Quantum free energy of scalar vibrations on the CdSO₄ net with two types of bond at T = 1/10

The infinite CdSO₄ net has sites A and B in each cell (r₁,r₂,r₃). With a bare letter meaning cell 0, the bonds of type 1 are the translates of A–A(0,1,0), A–B and A–B(0,0,−1); those of type 2 are the translates of B–B(1,0,0). Each site has one displacement u, with mass 4 on A and 1 on B. Bonds have energy ½κ(u − u′)², with κ = 2 on type 1 and 1 on type 2. With ħ and Boltzmann's constant 1, bound W, the excess of the quantum over the classical free energy per mode.

Bounds are rounded outwards (lower ones down, upper ones up), and the gaps between them come from the printed numbers.

W is the mean of g = T ln(sinh y/y), y = 5√x, over the eigenvalues x = ω² of D, the matrix of force constants with each row divided by the mass of its site. As a sum of T ln(1 + x/ν²) over Matsubara frequencies ν, g(x) has derivatives of alternating sign. The absolute entries of D map the site weights (1, 4) to (7, 36), at most 9 times as much, so x ≤ 9.

Site A has two springs of 2 to mass 4 and two springs of 2 to mass 1, so Dᵢᵢ = 2 and (D²)ᵢᵢ = 2² + 2×1/4 + 2×1 = 13/2.
Site B has two springs of 2 to mass 4 and two springs of 1 to mass 1, so Dᵢᵢ = 6 and (D²)ᵢᵢ = 6² + 2×1 + 2×1 = 40.

For k = 0, 1, …, the moments mₖ = ⟨xᵏ⟩ begin 1, 4, 93/4, 311/2, 17683/16, 65007/8, 1955877/32, 7480635/16. The means of (9 − x)xᵏ begin 5, 51/4, 215/4, 4709/16, 29133/16, 384375/32.

A Gauss, Radau or Lobatto rule replaces the spectrum by a few weighted nodes with the same moments up to order K, fixing none, one or both ends of x's range as nodes. The others are the roots of a polynomial that is orthogonal under the weight which vanishes at those ends. The rule integrates a Hermite interpolant of g, whose remainder has one sign, so rules with a node at 0 give lower bounds and the others upper bounds.
K = 1: Lobatto gives (5/9) g(0) + (4/9) g(9), so W ≥ 0.515.
   Gauss gives g(4), so W ≤ 0.701.
K = 2: Radau gives (29/93) g(0) + (64/93) g(93/16), so W ≥ 0.610.
   Radau gives (100/129) g(51/20) + (29/129) g(9) ≈ 0.404 + 0.261, so W ≤ 0.665.
K = 3: Lobatto gives 0.2195 g(0) + 0.632153 g(215/51) + 0.148338 g(9) ≈ 0 + 0.45794 + 0.17205, so W ≥ 0.629.
   Gauss, from the roots of 116x² − 1000x + 1303, gives 0.55725 g(1.600) + 0.44275 g(7.021) ≈ 0.2110 + 0.4415, so W ≤ 0.653.
K = 4: Radau, from the roots of 5212x² − 51544x + 96983, gives 0.1236 g(0) + 0.507217 g(2.52754) + 0.36919 g(7.3619) ≈ 0 + 0.26289 + 0.37900, so W ≥ 0.6418.
   Radau, from the roots of 6796x² − 50320x + 55259, gives 0.4857 g(1.341) + 0.4359 g(6.063) + 0.078414 g(9) ≈ 0.1623 + 0.3970 + 0.0910, so W ≤ 0.6503.
K = 5: Lobatto, from the roots of 221036x² − 1893392x + 2879699, gives 0.08251 g(0) + 0.4725 g(1.977) + 0.3895 g(6.589) + 0.05547 g(9) ≈ 0 + 0.2073 + 0.3735 + 0.0643, so W ≥ 0.6451.
   Gauss, from the roots of 23972x³ − 320244x² + 1163073x − 934265, gives 0.407178 g(1.11936) + 0.32221 g(4.4965) + 0.27061 g(7.7433) ≈ 0.11934 + 0.24321 + 0.28651, so W ≤ 0.6491.
K = 6: Radau, from the roots of 5979296x³ − 88419388x² + 374574016x − 391968559, gives 0.050113 g(0) + 0.43034 g(1.5608) + 0.30063 g(5.296) + 0.21892 g(7.931) ≈ 0 + 0.1601 + 0.2516 + 0.2352, so W ≥ 0.6469.
   Radau, from the roots of 34214912x³ − 401393284x² + 1247714608x − 880669705, gives 0.3562 g(1.000) + 0.28682 g(3.6172) + 0.3216 g(7.114) + 0.03535 g(9) ≈ 0.0961 + 0.1883 + 0.3233 + 0.0410, so W ≤ 0.6487.

Gaps are relative to the last row's midpoint, W ≈ 0.648, and some odd K are skipped.
K | W ≥ | W ≤ | gap/W
6 | 0.6469 | 0.6487 | 0.28%
7 | 0.64739 | 0.64835 | 0.15%
8 | 0.64776 | 0.64825 | 0.076%
10 | 0.64802 | 0.64816 | 0.022%
12 | 0.648077 | 0.648123 | 0.0071%
14 | 0.648097 | 0.648113 | 0.0025%
16 | 0.6481035 | 0.6481091 | 0.00086%
These rules and 16 exact moments took 0.1 s. The Wigner–Kirkwood series begins 5/3 − 775/96 + 194375/2268 − 55259375/48384 ≈ −1063, with growing terms. At K = 8, knowing only x ≤ 18 gives W ≤ 0.64831, and having no ceiling W ≤ 0.64835, which multiply the gap by 1.1 and 1.2.

Doubling the mass of every A changes the moments to 1, 7/2, 329/16, 2195/16, 245667/256, …, and K = 16 then gives 0.5687081 ≤ W′ ≤ 0.5687129. The reduced isotopic partition-function ratio r per A has ln r = 2(W − W′)/T, so 1.58781 ≤ ln r ≤ 1.58802, where Bigeleisen and Mayer's first-order formula gives 4.17.